Certified bond orders and charges of acrylic acid in the Hubbard model

The molecule is C₃H₄O₂, with the SMILES C=CC(=O)O. Its five heavy atoms, numbered in that order, have one π orbital each, and the four bonds are 1–2–3–4 and 3–5. The Hamiltonian is H = −t Σ hᵢⱼ + Σ εᵢnᵢ + U Σ nᵢ↑nᵢ↓, where hᵢⱼ = Σσ (c†ᵢσ cⱼσ + h.c.) hops along a bond. Here t = 1 and U = 2, so energies are in units of t. The site energy εᵢ is −1 on oxygen 4, −3 on oxygen 5, and 0 elsewhere.

Consider the lowest state of this finite lattice model with six π electrons and total spin S = Sᶻ = 0, or the equal mixture if there are several. We bound its expectation values of 11 local operators X, such as h₁₂, n₅, n₃↑n₃↓ and S₁·S₂. A bond's order is ⟨hᵢⱼ⟩/2.

Bounds are rounded outwards (lower ones down, upper ones up). Ratios and percentages come from the printed numbers.

The Hückel levels are −3.380, −1.671, −1, 0.440 and 1.610, so six free electrons close a shell below a gap of 1.440. Atom by atom, the frontier orbitals are (0.58, 0.58, 0, −0.58, 0) at −1 and (0.67, −0.30, −0.54, 0.38, 0.16) at 0.440. A numerical eigenvector of spin 0 over 100 determinants shows that the lowest singlet has ⟨H⟩ ≤ −8.3495, against −8.0274 for the best determinant found, a correlation energy of 0.3221. So that singlet's ⟨X⟩ lies between the least and greatest values over all moments that obey its ceiling on ⟨H⟩, make ⟨A†B⟩ a positive semidefinite matrix, and have ⟨A†Z⟩ = 0 for Z = Σnᵢ − 6 and the total Sᶻ and S⁺. They are also invariant under spin rotations. A and B run over 1, cᵢσ, nᵢ, nᵢ↑nᵢ↓, cᵢ↑cᵢ↓ and the spins Sᵢ and the families below, together with adjoints, spin-rotated images and i ↔ j.

level | added | moments | ⟨H⟩ ≥ | room under the ceiling | room/correlation energy | seconds for all X
1 | nᵢ↓cᵢ↑ on the 5 atoms | 110 | −8.4291 | 0.0796 | 25% | 0.8
2 | Sᶻᵢcⱼ↑ + S⁻ᵢcⱼ↓ on the 4 bonds; Sᶻᵢcₖ↑ + S⁻ᵢcₖ↓ on the 4 pairs i, k two bonds apart | 269 | −8.3571 | 0.0076 | 2.4% | 2.4
3 | nᵢcⱼ↑ on the 4 bonds; c†ᵢσ cⱼσ′ and cᵢσ cⱼσ′ on the 4 bonds; c†ⱼ↓cᵢ↑cᵢ↓ on the 4 bonds | 515 | −8.3505 | 0.0010 | 0.31% | 7.9
4 | stationarity conditions, ⟨[H, A†B]⟩ = 0, true of any eigenstate, for A and B of the form cᵢ↑ or nᵢ↓cᵢ↑ | 515 | −8.3504 | 0.0009 | 0.28% | 8.3

Each end of each interval on ⟨X⟩ has its own verified certificate.

X | free electrons | level 1 | level 2 | level 3 | level 4 | trial state
h₁₂ | 1.767 | [1.26, 1.83] | [1.561, 1.722] | [1.6236, 1.6812] | [1.6504, 1.6567] | 1.6543
h₂₃ | 0.908 | [0.51, 1.19] | [0.68, 0.90] | [0.7436, 0.8203] | [0.7763, 0.7851] | 0.7806
h₃₄ | 1.404 | [1.20, 1.72] | [1.461, 1.608] | [1.5187, 1.5707] | [1.5433, 1.5485] | 1.5464
h₃₅ | 0.674 | [0.38, 1.01] | [0.611, 0.804] | [0.6733, 0.7428] | [0.7065, 0.7091] | 0.7081
h₁₂ − h₃₅ | 1.093 | [0.46, 1.29] | [0.81, 1.06] | [0.9015, 0.9879] | [0.9435, 0.9480] | 0.9462
n₃ | 0.645 | [0.67, 1.05] | [0.792, 0.903] | [0.8256, 0.8650] | [0.8443, 0.8460] | 0.8450
n₅ | 1.914 | [1.768, 1.968] | [1.852, 1.916] | [1.8748, 1.8977] | [1.8860, 1.8870] | 1.8865
n₃↑n₃↓ | 0.104 | [0.042, 0.216] | [0.097, 0.147] | [0.1124, 0.1305] | [0.1208, 0.1221] | 0.1216
n₅↑n₅↓ | 0.916 | [0.772, 0.968] | [0.854, 0.917] | [0.8767, 0.8990] | [0.8876, 0.8887] | 0.8882
S₁·S₂ | −0.293 | [−0.63, 0.63] | [−0.484, −0.412] | [−0.4646, −0.4393] | [−0.4533, −0.4510] | −0.4521
S₃·S₅ | −0.043 | [−0.29, 0.29] | [−0.068, −0.031] | [−0.0551, −0.0428] | [−0.0491, −0.0483] | −0.0487

Level 1 proves that bond 1–2 has a higher order than 3–5. Level 2 proves that the interaction lowers ⟨S₁·S₂⟩ and that atom 3 has a positive π charge. Level 3 proves that the interaction raises ⟨n₃↑n₃↓⟩. Subtracting level 4's intervals of h₁₂ and h₃₅ would give [0.9413, 0.9502], 1.98 times as wide as bounding the difference itself. Stationarity narrows the intervals by 89% for h₂₃ up to 96% for h₃₅.

A worse trial state raises the ceiling. At level 3 the interval for h₃₅ then grows like this:

ceiling raised by | room | interval | width/√room
0 | 0.0010 | [0.6733, 0.7428] | 2.2
0.001 | 0.0020 | [0.6585, 0.7574] | 2.2
0.003 | 0.0040 | [0.6377, 0.7778] | 2.2
0.01 | 0.0110 | [0.5906, 0.8232] | 2.2

From the first row to the third, the width goes as the room to the power 0.51, near the ½ expected if the least energy at fixed ⟨X⟩ is quadratic in ⟨X⟩.